Bounds from closed walks for the Hubbard model on the square-octagon lattice at n = 1

Spin-½ electrons move on an infinite two-dimensional lattice with sites A, B, C and D in each cell. Each cell's bonds, with the far end's cell offset in brackets, are of two types:
  α (in squares): A–B, A–D, B–C, C–D, with t = 1
  β (between squares): A–C(1,0), B–D(0,1), with t = 0.5
Each site has three bonds.

  H = −Σ_bonds t T_ij + Σ_sites U d_i,

with T_ij = Σ_σ (c†_iσ c_jσ + h.c.), n_i = n_i↑ + n_i↓ and d_i = n_i↑ n_i↓. Here U = 5. There is n = 1 electron per site, and e is the ground-state energy per site. What do closed walks prove about e and ⟨d⟩?

Bounds are rounded outwards (lower ones down, upper ones up). Gaps come from the printed bounds, as does the percentage after “at least”, which is rounded down.

The Langer–Mattis bound. The lattice is bipartite, so averaging over particle–hole conjugation makes every ⟨n_iσ⟩ = ½. Then b_iσ = (2n_i,−σ − 1)c_iσ has {b, b†} = 1 and ⟨{c, b†}⟩ = 0, so c and b obey Pauli's principle as two orbitals would. Since d = (c†b + b†c)/4 + n_σ/2, H is quadratic in them apart from U/4 per site, and a level ε of the hopping matrix gives the block [[ε, 0.625], [0.625, 0]] for each spin. Filling the negative levels gives
  e ≥ 1.25 − avg √(ε² + 1.5625),
where avg is the mean over that matrix's spectrum. The Fermi sea in a staggered magnetic field ±Δ has ⟨d_i⟩ = ¼ − m_i², m_i being its staggered shift of ⟨n_i↑⟩. With |U|m² ≥ 2Δm − Δ²/|U|,
  e ≤ 1.25 + Δ²/5 − avg √(ε² + Δ²).

At wave vector k the levels solve ε⁴ − 4.5ε² + (2 cos k₁ + 2 cos k₂)ε + 0.0625 − 0.5 cos(k₁ + k₂) − 0.5 cos(k₁ − k₂) = 0. Let w count the walks of j steps to each site, weighted by the product of their t. Then Σw², averaged over the start, is M_2j = avg ε^2j.
  From A (and likewise B, C and D), by j:
    1: 1 on B, D; 0.5 on C(1,0). Σw² = 2.25.
    2: 2.25 on A; 2 on C; 0.5 on B(0,−1), D(0,1), B(1,0), D(1,0). Σw² = 10.0625.
    3: 4.5 on B, D; 2.125 on C(1,0); 1 on A(−1,0), A(1,0); 0.5 on A(0,−1), C(0,−1), A(0,1), C(0,1); 0.25 on B(1,−1), D(1,1). Σw² = 48.140625.
    4: 10.0625 on A; 9.5 on C; 3.25 on B(0,−1), D(0,1), B(1,0), D(1,0); 1 on B(−1,0), D(−1,0), D(0,−1), B(0,1); 0.5 on C(1,−1), C(1,1), C(2,0); 0.25 on A(−1,−1), A(−1,1), A(1,−1), A(1,1). Σw² = 61121/256.
Carried on to j = 6, this gives M_2 = 2.25, M_4 = 10.0625, M_6 = 48.140625, M_8 = 61121/256, M_10 ≈ 1219.4 and M_12 ≈ 6383.0. Numbers marked ≈ are rounded from exact fractions, which the later steps use.

In x = ε², the square root has negative even derivatives and positive odd ones. So Gauss's quadrature overestimates its mean, and Radau's, with an extra node at x = 0, underestimates it.
  One Gauss node, at M_2: e ≥ 1.25 − √(2.25 + 1.5625) ≥ −0.7026.
  One Radau node, at M_4/M_2 = 161/36 with weight M_2²/M_4 = 81/161, and Δ = 2.1: 1.25 + 0.882 − (80/161) × 2.1 − (81/161)√(161/36 + 4.41) gives e ≤ −0.4108.
More nodes are zeros of the orthogonal polynomials P_(j+1) = εP_j − a_j P_(j−1), with a_j = 2.25, 20/9, 113/180, 1341/565, 127105/67348, ≈0.70117. An equation with ≈ has rounded coefficients, and the nodes solve the exact one. Each sum is of weight × square root, and its bound is certified from unrounded values.
  Gauss, to M_6: 80x² − 408x + 113 = 0 at 0.29390 and 4.80610; 0.56649 × 1.36250 + 0.43351 × 2.52361 ≈ 1.86585, so e ≥ −0.6159.
  Radau, to M_8, Δ = 2.1: 1808x² − 13512x + 21745 = 0 at 2.34532 and 5.12813; 0.43854 × 2.10000 + 0.22612 × 2.59910 + 0.33534 × 3.08839 ≈ 2.54430, so e ≤ −0.4123.
  Gauss, to M_10: 9536x³ − 89264x² + 206476x − 25421 = 0 at 0.13036, 3.69270 and 5.53768; 0.50580 × 1.30110 + 0.29954 × 2.29242 + 0.19466 × 2.66462 ≈ 1.86346, so e ≥ −0.6135.
  Radau, to M_12, Δ = 2.1: x³ − 10.062x² + 26.892x − 11.099 ≈ 0 at 0.50245, 3.90993 and 5.64953; 0.33321 × 2.10000 + 0.18717 × 2.21640 + 0.31828 × 2.88443 + 0.16134 × 3.17168 ≈ 2.54436, so e ≤ −0.4123.
Walks of 16, 24 or 32 steps give −0.6134 ≤ e ≤ −0.4123, in <0.1 s. By Radau's rule the lower formula is at most −0.6133.

Anderson's bound instead spreads one cell of H − μN over equivalent terms of an operator h on the sites A00 B00 C00 D00 D01 C10, numbered from 1, and takes its lowest level over all particle numbers. Sites are named by position, so B10 is site B of cell (1,0). The best weights, at μ = 2.48, round to
  h = −1.45 T_12 − 2.02(T_14 + T_23)/2 − 0.53 T_34 − (T_16 + T_25)/2 + 16.21(d_1 + d_2)/2 + 3.98(d_3 + d_4)/2 − 0.19(d_5 + d_6)/2 − 8.08(n_1 + n_2)/2 − 1.96(n_3 + n_4)/2 + 0.12(n_5 + n_6)/2.
With 0, 1, 2, … electrons the lowest levels are about 0.00, −5.77, −9.84, −10.99, −12.053, −12.044, −12.089, −12.02, −12.00, −10.91, −9.73, −5.64, 0.16. The proved minimum gives e ≥ [−12.0894 + 2.48 × 4]/4 ≥ −0.5424.
Below, U varies, and the best bounds' gap is relative to |upper bound|.
U | Langer–Mattis | cluster | upper bound | gap
1.25 | −0.9693 | −1.0684 | −0.8938 | 8.4%
2.5 | −0.8182 | −0.8383 | −0.6697 | 22%
5 | −0.6134 | −0.5424 | −0.4123 | 32%
10 | −0.3905 | −0.3041 | −0.2200 | 38%
20 | −0.2158 | −0.1576 | −0.1118 | 41%
The cluster is better at U = 5, 10 and 20. At large U the two formulas tend to −4.5/|U| and −2.25/|U|.

At U = 5, a matrix-product state of bond dimension 120 on independent strips improves the upper bound to −0.4816, so at least 34% of the gap between the two 32-step bounds lies on the upper side. Thus −0.5424 ≤ e ≤ −0.4816. The lower bound comes from the cluster, as worked above. Since e is concave in U with slope ⟨d⟩, the chord to U = 10 gives ⟨d⟩ ≥ (−0.3041 + 0.4816)/5 ≥ 0.035, and that to U = 1.25 gives ⟨d⟩ ≤ (−0.4816 + 0.9693)/3.75 ≤ 0.131. Uncertified, the lower formula's slope is 0.065, and the best trial state has 0.062.